4 + 2 unequal charges on the sphere S² with the Gaussian core exp(−3r²)

6 classical particles lie on the unit sphere in ℝ³: 4 of kind A with charge q = 1 and 2 of kind B with charge q = 4. A pair at chord distance r has the energy qq′ times exp(−3r²). Enclose the lowest total energy E₀.

Bounds are rounded outwards (lower ones down, upper ones up). Unless stated otherwise, gaps come from the printed bounds, and shares of the gap are rounded so that they add up.

With t = x·y = 1 − r²/2, two unit charges have f(t) = exp(6t − 6). The zonal polynomials of S² are P₁ = t, P₂ = (3t² − 1)/2, P₃ = (5t³ − 3t)/2, P₄ = (35t⁴ − 30t² + 3)/8, … By the addition theorem, Σ_ij z_i z_j P_k(t_ij) ≥ 0 for any weights z.

First take z = q. Then any h = Σ c_k P_k ≤ f with c₁, c₂, … ≥ 0 gives E₀ ≥ [144c₀ − 36h(1)]/2, as Σq = 12 and Σq² = 36. That is the Delsarte–Yudin problem for M = 4 equal particles. If their low multipoles vanished, a particle's partners would have Σ t^j = M⟨t^j⟩ − 1, with the uniform average ⟨t^j⟩, that is −1, 0.3333, … The best h of degree m touches f at the nodes t of their Gauss or Radau rule, with weights w, and proves 18 Σ w f. The table uses the unrounded t and w.
m | t (w) | f(t) | lower bound
1 | −1/3 (3) | 0.0003355 | 0.0181

A single h touches f at the same t for all pairs, whatever their charges. Instead give pairs of the kinds a and b their own h_ab = c_ab + Σ G_k[a, b] P_k ≤ f. If the matrices G_k are positive semidefinite, each multipole term T_k = ½ Σ_ij q_i q_j G_k[a_i, a_j] P_k(t_ij) is nonnegative, and E is a constant plus Σ_pairs qq′(f − h_ab) + Σ T_k. A certificate of degree 2, checked in interval arithmetic, is
h_AA = 0.010346 + 0.02872 P₁ + 0.01838 P₂
h_AB = 0.005125 + 0.0107 P₁ + 0.00558 P₂
h_BB = 0.002227 + 0.00399 P₁ + 0.0017 P₂
The G_k pass an exact positivity test, with determinants 1.0×10⁻⁷, 1.1×10⁻⁷. The constant is qq′c_ab for each pair, less ½q² Σ_k G_k[a, a] for each particle:
E₀ ≥ 6 × 0.010346 + 32 × 0.005125 + 16 × 0.002227 − 2 × 0.0471 − 16 × 0.00569 = 0.076468.

Semidefinite programs give the best certificates. The middle columns are the dual optimum's nearest shell with at least 0.05 partners, as t (partners), and are uncertified.
degree | A around A | A around B | B around B | lower bound | seconds
1 | −0.083 (3) | −0.238 (4) | −0.394 (1) | 0.0317 | 0.05
2 | 0.152 (2.41) | −0.076 (3.2) | −0.3 (1) | 0.07666 | 0.1
3 | 0.149 (2.39) | −0.064 (3.12) | −0.267 (1) | 0.07924 | 0.1
6 | 0.149 (2.39) | −0.064 (3.12) | −0.268 (1) | 0.07924 | 0.1
12 | 0.149 (2.38) | −0.064 (3.11) | −0.256 (1) | 0.07948 | 0.3

The best of 800 numerical descents (point group C2v) has its nearest pairs in these ranges (up to four in a row).
pairs | t (partners) | energy of all such pairs
A around A | 0.22 (0.5), 0.11 (2), −0.96 (0.5) | 0.02806
A around B | −0.003 (1), −0.09 (2), −0.98 (1) | 0.04302
B around B | −0.21 (1) | 0.01124
So 0.07948 ≤ E₀ ≤ 0.08232. Relative to the upper bound, the gap is 78% with a single h of degree 1, and with matrices 61% at degree 1, 6.9% at 2, 3.7% at 3, 3.7% at 6 and 3.4% at 12.

From unrounded values, the last gap comes from f − h on AB pairs (31%), f − h on AA pairs (25%), T₈ (22%), T₂ (12%) and other terms, each no larger (10% in all). In the degree-12 certificate, the top eigenvectors of G₁, G₂, …, times the charges, weight a B 1.46, 1.09, 0.43 times as much as an A, against the charge ratio 4.